Bounds on the strength of the ¹Ag → ¹B₂u line of [4]radialene

[4]Radialene, C₈H₈, is the planar ring C(CH₂)–C(CH₂)–C(CH₂)–C(CH₂), numbered 1 to 4 in that order, with C5 on C1, C6 on C2, C7 on C3 and C8 on C4. The ring atoms lie on a circle in the yz plane, with z pointing from its centre to C1 and numbers increasing from +z towards +y, and outside bonds are radial (120° angles within substituents). Its bonds, and their symmetric copies, are C1–C2 = 1.50, C1–C5 = 1.34 and C–H = 1.09 Å. Ĥ is the Coulomb Hamiltonian of 8 π electrons (48 more are frozen) in 8 orbitals: π₁² π₂² π₃² π₄² of Hartree–Fock (RHF) in cc-pVDZ, and the 4 virtual π combinations closest to the STO-3G space. Its rounded integrals define a finite-basis problem, not the continuum one. Energies are in mEh, with totals counted from E(RHF) = −307.511 Eh. The Fock levels are π₁ −514, π₂ −371, π₃ −371, π₄ −297, π₅ 155, π₆ 293, π₇ 293 and π₈ 483. Percentages are uncertified weights of vectors in excitations i → a of the RHF determinant (only the largest are listed). The active orbitals are then relaxed to minimize the mean energy of the two states below (CASSCF), and keep their names.

ψ₀ is the lowest of 492 ¹Ag states and ψ₁ the lowest of 432 ¹B₂u states (in D₂h), ω above it. In the full point group, either may be one component of a degenerate level. Bound T = |⟨ψ₁|Σy|ψ₀⟩|, with the sum over electrons, in bohr, and this component's oscillator strength f = ⅔ωT² (ω in Eh), given sharp floors under the next level of each symmetry. The trial pairs φ₀, φ₁ start from the determinant with RHF's occupations and its best combination of single excitations (rank 0/1), and are improved by the Ritz method in their Krylov spaces. Bounds are rounded outwards. Widths are taken from the printed bounds; other table entries, intermediate steps and diagnostics use unrounded values.

As an exception, the bounds on f come from the printed ones on T and ω. The sines s₀ and s₁ and the margin e are rounded up, and the percentage after “at least” down.

ψ₁ is 34% π₂ → π₅, 18% π₂ π₄ → π₅² and 9.8% π₄² → π₅ π₆. The second levels, rounded down and proved by untimed Cholesky factorizations, are β = 120 for ¹Ag (42% π₄² → π₅²) and 228 for ¹B₂u (40% π₄ → π₆). Filling the highest eigenvalues of y in these orbitals, 4.63, 2.01, 0 and 0, with 8 electrons gives ‖Σy‖ ≤ 13.3.

A trial state with mean energy E and spread σ is within an angle tan θ ≤ σ/(β − E) of its target; call the resulting sines s₀ and s₁. Let t = |⟨φ₁|Σy|φ₀⟩|, and let Δ_j = √(‖Σy φ_j‖² − t²) be the size of whatever else the operator makes of φ_j. Splitting each ψ along and across its φ, Cauchy–Schwarz puts T within e = s₁Δ₀ + s₀Δ₁ + s₀s₁‖Σy‖ of t cos θ₀ cos θ₁.

At Krylov 12, tan θ₀ ≤ 0.4915/(120 + 108.006) and tan θ₁ ≤ 5.603/(228 − 107.451), so s₀ = 0.00216 and s₁ = 0.0465. There t = 0.6244, Δ₀ = 2.41 (52% π₄ → π₆ and 29% π₂ → π₅) and Δ₁ = 2.84 (29% π₂ → π₆ and 14% π₄ → π₅). So e = 0.0465×2.41 + 0.00216×2.84 + 0.00216×0.0465×13.3 ≈ 0.120, and T lies between 0.9989×0.6244 − e and 0.6244 + e, in [0.50, 0.75]. Temple's corrections σ²/(β − E) are 0.00106 and 0.260, which put ω in [215.19, 215.46] about E₁ − E₀ = 215.456.
trial pair | dimensions | ms | t | Δ₀ | Δ₁ | s₀ | s₁ | T | ω | f
rank 0/1 | 1/4 | 0.5 | 2.258 | 2.22 | 4.97 | no bound, as E > β | – | – | – | –
Krylov 2 | 2/2 | 2 | 2.000 | 1.97 | 4.54 | 0.553 | 0.968 | [0, 14] | [−233, 370] | ≤ 49
Krylov 4 | 4/4 | 3 | 1.547 | 1.97 | 3.56 | 0.166 | 0.840 | [0, 5.7] | [52, 258] | [0, 5.6]
Krylov 6 | 6/6 | 4 | 1.072 | 2.23 | 2.98 | 0.0612 | 0.538 | [0, 2.9] | [178, 226] | [0, 1.3]
Krylov 8 | 8/8 | 5 | 0.8448 | 2.33 | 2.89 | 0.0280 | 0.293 | [0, 1.8] | [207, 219] | [0, 0.48]
Krylov 12 | 12/12 | 8 | 0.6244 | 2.41 | 2.84 | 0.00216 | 0.0465 | [0.50, 0.75] | [215.19, 215.46] | [0.035, 0.081]
Krylov 16 | 16/16 | 10 | 0.6182 | 2.41 | 2.84 | 0.000193 | 0.00646 | [0.602, 0.635] | [215.415, 215.421] | [0.0520, 0.0580]
Krylov 24 | 24/24 | 14 | 0.6181 | 2.41 | 2.84 | 1.72×10⁻⁶ | 5.96×10⁻⁵ | [0.61800, 0.61830] | [215.420, 215.421] | [0.054849, 0.054903]

At Krylov 24, 97% of e comes from the upper state's angle alone; the upper state is 121 below its β, and the lower one 228. T's interval, of first order in the errors, is 0.049% of its middle wide, while ω's, of second order, is 0.00046%. This space has no diffuse or outer correlating orbitals, so the real line can lie far from the model's. The starting pair gives f = 0.907, at least 1550% too high.